A Coulomb centre in an anisotropic trap

(a) A particle in three dimensions has H = p₁² + p₂² + (9/4)p₃² − 4/r + x²/16 + y²/4 + z², with ħ = 1 and momenta p₁, p₂, p₃ along x, y, z. Enclose its lowest energy E₀.
(b) As in (a), with H = p₁² + p₂² + (9/4)p₃² − 4/r + x²/16 + 4y² + z².

Bounds are rounded outwards (lower ones down, upper ones up). Gaps and percentages come from the rounded numbers as printed.

(a) Split the coefficient of pᵢ² as sᵢ² + tᵢ². Expanding Σ‖(sᵢ∂ᵢ + κxᵢ/r)ψ‖² ≥ 0 gives Σsᵢ²pᵢ² ≥ (κ/r)Σsᵢ(1 − xᵢ²/r²) − κ², and the last sum is at least that of the two smallest sᵢ, so κ can be set to cancel the Coulomb term. The rest of each kinetic term goes to the trap, as t²p² + w²x² ≥ tw.

All of the kinetic energy: s = (1, 1, 3/2) needs κ = 4/(1 + 1) = 2, so E₀ ≥ −4.

One share for all axes: s = (24/25, 24/25, 36/25) leaves t = (7/25, 7/25, 21/50), and needs κ = 4/(24/25 + 24/25) = 25/12, so E₀ ≥ −625/144 + 7/100 + 7/50 + 21/50 = −13357/3600 > −3.72.

A share for each axis: s = (1, 1, 6/5) leaves t = (0, 0, 9/10), and needs κ = 4/(1 + 1) = 2, so E₀ ≥ −4 + 9/10 = −31/10 = −3.1.

A radial state sees the averages over the axes, (17/12)(−∇² + V) with V = 21r²/68 − 48/(17r); call the bracket's lowest level ε. The state ψ = e^(−ar) has ⟨rⁿ⁺¹⟩/⟨rⁿ⟩ = (n + 3)/(2a), and kinetic energy a². So ⟨−∇² + V⟩ = a² + 63/(68a²) − 48a/17, which has a minimum near a = 1.63, and a = 5/3 gives ε ≤ 25/9 + 567/1700 − 80/17 < −1.59. Hence, from the unrounded value, E₀ ≤ (17/12)ε ≤ −24397/10800 < −2.25.

So −3.10 ≤ E₀ ≤ −2.25, a gap of 22% of the kinetic energy (3.85). Numerically (uncertified) E₀ ≈ −2.412. On the same scale the lower bounds −4.00, −3.72 and −3.10 miss it by 41%, 34% and 18%, and the upper by 4.2%.

(b) All of the kinetic energy: s = (1, 1, 3/2) needs κ = 4/(1 + 1) = 2, so E₀ ≥ −4.

One share for all axes: s = (12/13, 12/13, 18/13) leaves t = (5/13, 5/13, 15/26), and needs κ = 4/(12/13 + 12/13) = 13/6, so E₀ ≥ −169/36 + 5/52 + 10/13 + 15/26 = −761/234 > −3.26.

A share for each axis: s = (1, 12/13, 6/5) leaves t = (0, 5/13, 9/10), and needs κ = 4/(12/13 + 1) = 52/25, so E₀ ≥ −2704/625 + 10/13 + 9/10 > −2.66.

A radial state sees the averages over the axes, (17/12)(−∇² + V) with V = 81r²/68 − 48/(17r); call the bracket's lowest level ε. Take ψ = (1 + 3r/2)φ with φ = e^(−5r/2), so that ψ′/φ = −15r/4 − 1. Averaging over the normalized φ², ⟨rⁿ⁺¹⟩/⟨rⁿ⟩ = (n + 3)/5, so ⟨1/r⟩ = 5/2, ⟨r⟩ = 3/5, ⟨r²⟩ = 12/25, ⟨r³⟩ = 12/25 and ⟨r⁴⟩ = 72/125. Then
  norm = ⟨9r²/4 + 3r + 1⟩ = 27/25 + 9/5 + 1 = 97/25
  kinetic = ⟨225r²/16 + 15r/2 + 1⟩ = 27/4 + 9/2 + 1 = 49/4
  potential = ⟨729r⁴/272 + 243r³/68 + 81r²/68 − 108r/17 − 144/17 − 48/(17r)⟩ = 6561/4250 + 729/425 + 243/425 − 324/85 − 144/17 − 120/17 = −65919/4250
and ε ≤ (49/4 − 65919/4250)/(97/25) < −0.84. Hence, from the unrounded value, E₀ ≤ (17/12)ε ≤ −27713/23280 < −1.19.

So −2.66 ≤ E₀ ≤ −1.19, a gap of 31% of the kinetic energy (4.71). Numerically (uncertified) E₀ ≈ −1.676. On the same scale the lower bounds −4.00, −3.26 and −2.66 miss it by 49%, 34% and 21%, and the upper by 10%.